Two qubits with XX coupling, and one mode with transverse coupling

With Pauli matrices X, Y, Z and an untruncated oscillator a, in units of a's quantum,
H = Z₁ + Z₂ + 0.5X₁X₂ + a†a + 0.8(X₁ + X₂)(a + a†).
Bound the ground energy E from below, by sums of squares and by constraints on the ground state's moments.

Bounds are rounded outwards (lower ones down, upper ones up). Gaps and percentages come from the printed numbers, unless stated otherwise.

H is real and commutes with Z₁Z₂(−1)^(a†a) and the relabelling (2 → 1, 1 → 2). A Ritz state with up to 16 quanta gives E ≤ −2.687501, which is S ≈ 0.626 below the uncoupled level at −2.062. Dropping the square A†A with A = 0.8(X₁ + X₂) + a leaves −1.28 + Z₁ + Z₂ − 0.78X₁X₂, so E ≥ −3.4268, a gap of 1.2 S.

Any other squares A†A may be dropped too, if what remains acts on the qubits alone. Letting A combine a, a† and qubit operators of the same symmetry gives −2.7918, closing 86% of that gap. Further terms in A, the best pair first, with the runners-up in brackets:
X₁X₂a and X₁X₂a†: −2.7000, 98% closed (in their place, the pair with Z₁Z₂a would reach about −2.7522 and that with Y₁Y₂a −2.7642).
Y₁Y₂a and Y₁Y₂a†: −2.6911, 99.5% closed (in their place, the pair with Z₁Z₂a would reach about −2.6911 and that with (Z₁a + Z₂a) −2.7000).

Pruned and rounded, such a certificate is H = R + Σ Qᵢⱼvᵢ†vⱼ, with Q positive semidefinite and given by its lower triangle:
v = (X₁ + X₂, i(Y₁ + Y₂), X₁Z₂ + Z₁X₂, i(Y₁Z₂ + Z₁Y₂), a, a†, X₁X₂a, X₁X₂a†),
Q = [0.663; −0.213, 0.151; 0.213, −0.038, 0.151; −0.056, 0.037, −0.037, 0.02; 0.375, −0.115, 0.072, −0.012, 0.316; 0.025, −0.115, −0.072, −0.012, 0, 0.184; 0.375, −0.072, 0.115, −0.012, 0.167, 0, 0.316; 0.025, 0.072, 0.115, −0.012, 0, −0.167, 0, 0.184].
Expanding reproduces H's terms with oscillators, here up to adjoints and relabelling:
X₁a: 0.375 + 0.025 + 0.375 + 0.025 = 0.8
a†a: 0.316 + 0.184 + 0.316 + 0.184 = 1
iY₁a: 0.115 − 0.115 + 0.115 − 0.115 = 0
X₁Z₂a: 0.072 − 0.072 + 0.072 − 0.072 = 0
iY₁Z₂a: 0.012 − 0.012 + 0.012 − 0.012 = 0
X₁X₂a†a: 2·0.167 − 2·0.167 = 0
What remains is R = −2.338 − 0.38(X₁X₂ + Y₁Y₂) − 0.376Z₁Z₂, whose lowest eigenvalue gives E ≥ −2.722. This short version closes 95% of the first gap.

Allowing every A that is linear in the oscillator is the same as minimizing ⟨H⟩ over moments of degree 2 with all ⟨A†A⟩ ≥ 0, and gives −2.6896. An eigenstate also has ⟨[H, O]⟩ = 0, which that optimum violates. Of the most violated cases, these four gain most, with shares from unrounded bounds:
[H, X₁a] = −0.8 − 0.8X₁X₂ − X₁a + 2iY₁a has the mean 0.011. Imposed alone, it closes 5.9% of what is left.
[H, X₁X₂a²] = −1.6(X₁a + X₂a) − 2X₁X₂a² + 2i(X₁Y₂a² + Y₁X₂a²) has the mean 0.016. Imposed alone, it closes under 1% of what is left.
[H, iY₁Z₂a] = 0.8(Y₁Y₂ − Z₁Z₂) + 2X₁Z₂a − iY₁Z₂a + 1.6(Y₁Y₂a² + Y₁Y₂a†a − Z₁Z₂a² − Z₁Z₂a†a) has the mean 0.011. Imposed alone, it closes under 1% of what is left.
[H, X₁Z₂a] = −0.8Z₂ − 0.8iX₁Y₂ − iY₂a − X₁Z₂a + 2iY₁Z₂a − 1.6i(X₁Y₂a² + X₁Y₂a†a) has the mean −4.7e-4. Imposed alone, it closes under 1% of what is left.
A ground state has ⟨O†[H, O]⟩ ≥ 0 as well, since O cannot lower its energy. One case limits the fourth moment:
O = a²: ⟨1.6(X₁a†²a + X₂a†²a) + 2a†²a²⟩ ≤ 0.

In the table O runs over the products whose commutator fits the degree, and ⟨Oᵢ†[H, Oⱼ]⟩ is a positive matrix. A row keeps the bound from a subset of its constraints if that came out higher.
constraints | moments | lower bound | gap/S | time
degree 2: squares | 19 | −2.6896 | 0.0034 | 10 ms
and [H, O] | 19 | −2.68796 | 7.3e-4 | 10 ms
and O†[H, O] | 19 | −2.68766* | 2.5e-4 | 40 ms
degree 4: squares alone | 44 | −2.6896 | 0.0034 | 30 ms
and O†[H, O] for O = a² | 44 | −2.68774 | 3.8e-4 | 30 ms
and [H, O] | 44 | −2.687574 | 1.2e-4 | 30 ms
and O†[H, O] | 44 | −2.687574* | 1.2e-4 | 0.1 s
*Proved, but the solver was too inaccurate to tell whether these constraints give more.
Squares of degree 4 alone gain nothing, as their quartic terms cannot cancel. The solver's residuals are bounded with the ground state's ‖aᵏψ‖ ≤ 1.6ᵏ, which follows from taking those powers for O. Maximizing ⟨H⟩ under the last row's constraints gives E ≤ −2.68735 with no trial state.

With ⟨H⟩ held below the Ritz bound, the sixth row encloses these moments of the equal mixture of ground states:
moment | first row's optimum (uncertified) | proved
⟨Z₁⟩ | −0.639 | [−0.640, −0.633]
⟨X₁X₂⟩ | 0.500 | [0.50, 0.53]
⟨X₁a⟩ | −0.911 | [−0.93, −0.91]
⟨a²⟩ | 1.458 | [1.46, 1.49]
⟨a†a⟩ | 1.254 | [1.26, 1.30]